Bounds on the spin states of a dimer of σ-bonded four-orbital ions with two electrons

The cluster has eight orbitals and two electrons, with model parameters in eV:
- ions A and B: orbitals σ, a, b and c at ε = 0, with a, b and c raised by 0.5; U = 5, J = 0.8
Each atom has Σ εᵢnᵢ + U Σ nᵢ↑nᵢ↓, plus Kanamori's (U − 5J/2)nᵢnⱼ − 2J Sᵢ·Sⱼ + J(c†ᵢ↑c†ᵢ↓cⱼ↓cⱼ↑ + h.c.) for each pair of its orbitals. The hopping −t Σσ (c†ᵢσ cⱼσ + h.c.) has t = 0.4 for A(σ)–B(σ).

E(S) is this finite model's lowest energy with total spin S. Which spin is lowest, and how much of the Hilbert space does a proof need?

Bounds are rounded outwards (lower ones down, upper ones up, after a tiny safety margin that can shift even round values). Unless stated otherwise, differences and percentages come from the printed numbers, and those marked ≤ are rounded up.

Write n(s) for an atom with n electrons and spin s. The atomic multiplets used below are
- A and B: 0(0) at 0; 1(1/2) at 0; 2(0) at 4.4, 5.2 and 8.2

Sort the states of spin S into classes by the multiplet on each atom, merging classes that differ by a symmetry of the bond pattern. If a state's parts have lengths xₖ, then ⟨H⟩ ≥ Σ fₖxₖ² − 2Σ τₖₗxₖxₗ, where fₖ is class k's atomic energy and τₖₗ, for l < k, is the norm of the hopping between two classes. So this comparison matrix's lowest eigenvalue bounds E(S) from below. H also conserves the parity of the electron count in each of {A(σ), B(σ)}, A(a), A(b), A(c), B(a), B(b) and B(c), so each parity sector can have its own matrix, and E(S) is at least the least of their bounds. Numerically a lowest state lies in (even, even, even, even, even, even, even) for S = 0 and 1. There the matrix has four classes for S = 0 and one class for S = 1.

class | A B | f | τ to earlier rows, S = 0 | τ to earlier rows, S = 1 | x² at the bound, S = 0 | true weight
1 | 1(1/2) 1(1/2) | 0 | – | – | 0.973 | 0.973
2 | 2(0) 0(0) | 4.4 | 0.734 to 1 | no such state | 0.026 | 0.026
3 | 2(0) 0(0) | 5.2 | – | no such state | <10⁻⁵ | <10⁻⁵
4 | 2(0) 0(0) | 8.2 | 0.318 to 1 | no such state | 0.001 | 0.001

With their entries unrounded, the matrices' lowest eigenvalues are at least −0.1311 and −0.0001. Next, keep all states below a cut in f. Alone they give an upper bound. Keeping their coupling to the rest, whose own block is replaced by floors from its comparison matrix, gives a lower bound. For S = 0 the cuts keep 7, 16 and 34 of 36 states. The last row is a verified diagonalization, and the others took 0.08 s in all.

method | E(0) | E(1)
classes by charge alone | ≥ −0.141 | ≥ −0.051
classes by multiplet | ≥ −0.132 | ≥ −0.001
classes by multiplet and parity | ≥ −0.132 | ≥ −0.001
cut at 1 eV | [−0.132, 0.001] | [−0.001, 0.001]
cut at 3 eV | [−0.132, 0.001] | [−0.001, 0.001]
cut at 6 eV | [−0.132, −0.119] | [−0.001, 0.001]
all states | [−0.1311, −0.1310] | [−0.0001, 0.0001]

For S = 0 the multiplet bound in the sector shown is tight to 10⁻⁶ eV before rounding. The ground state is a singlet, and the triplet is 130.9 to 131.2 meV higher. Given its upper bound, the rows down to classes by charge alone already exclude the other spin shown.

With every hopping scaled, the bound by multiplet and parity and a numerical eigenvector give these brackets.

factor | E(0) | E(1) | width/|E(0)|
0.25 | [−0.00842, −0.00841] | [−0.00001, 0.00001] | ≤0.12%
0.5 | [−0.03346, −0.03345] | [−0.00001, 0.00001] | ≤0.03%
1.5 | [−0.28560, −0.28559] | [−0.00001, 0.00001] | ≤0.01%
2 | [−0.48761, −0.48760] | [−0.00001, 0.00001] | ≤0.01%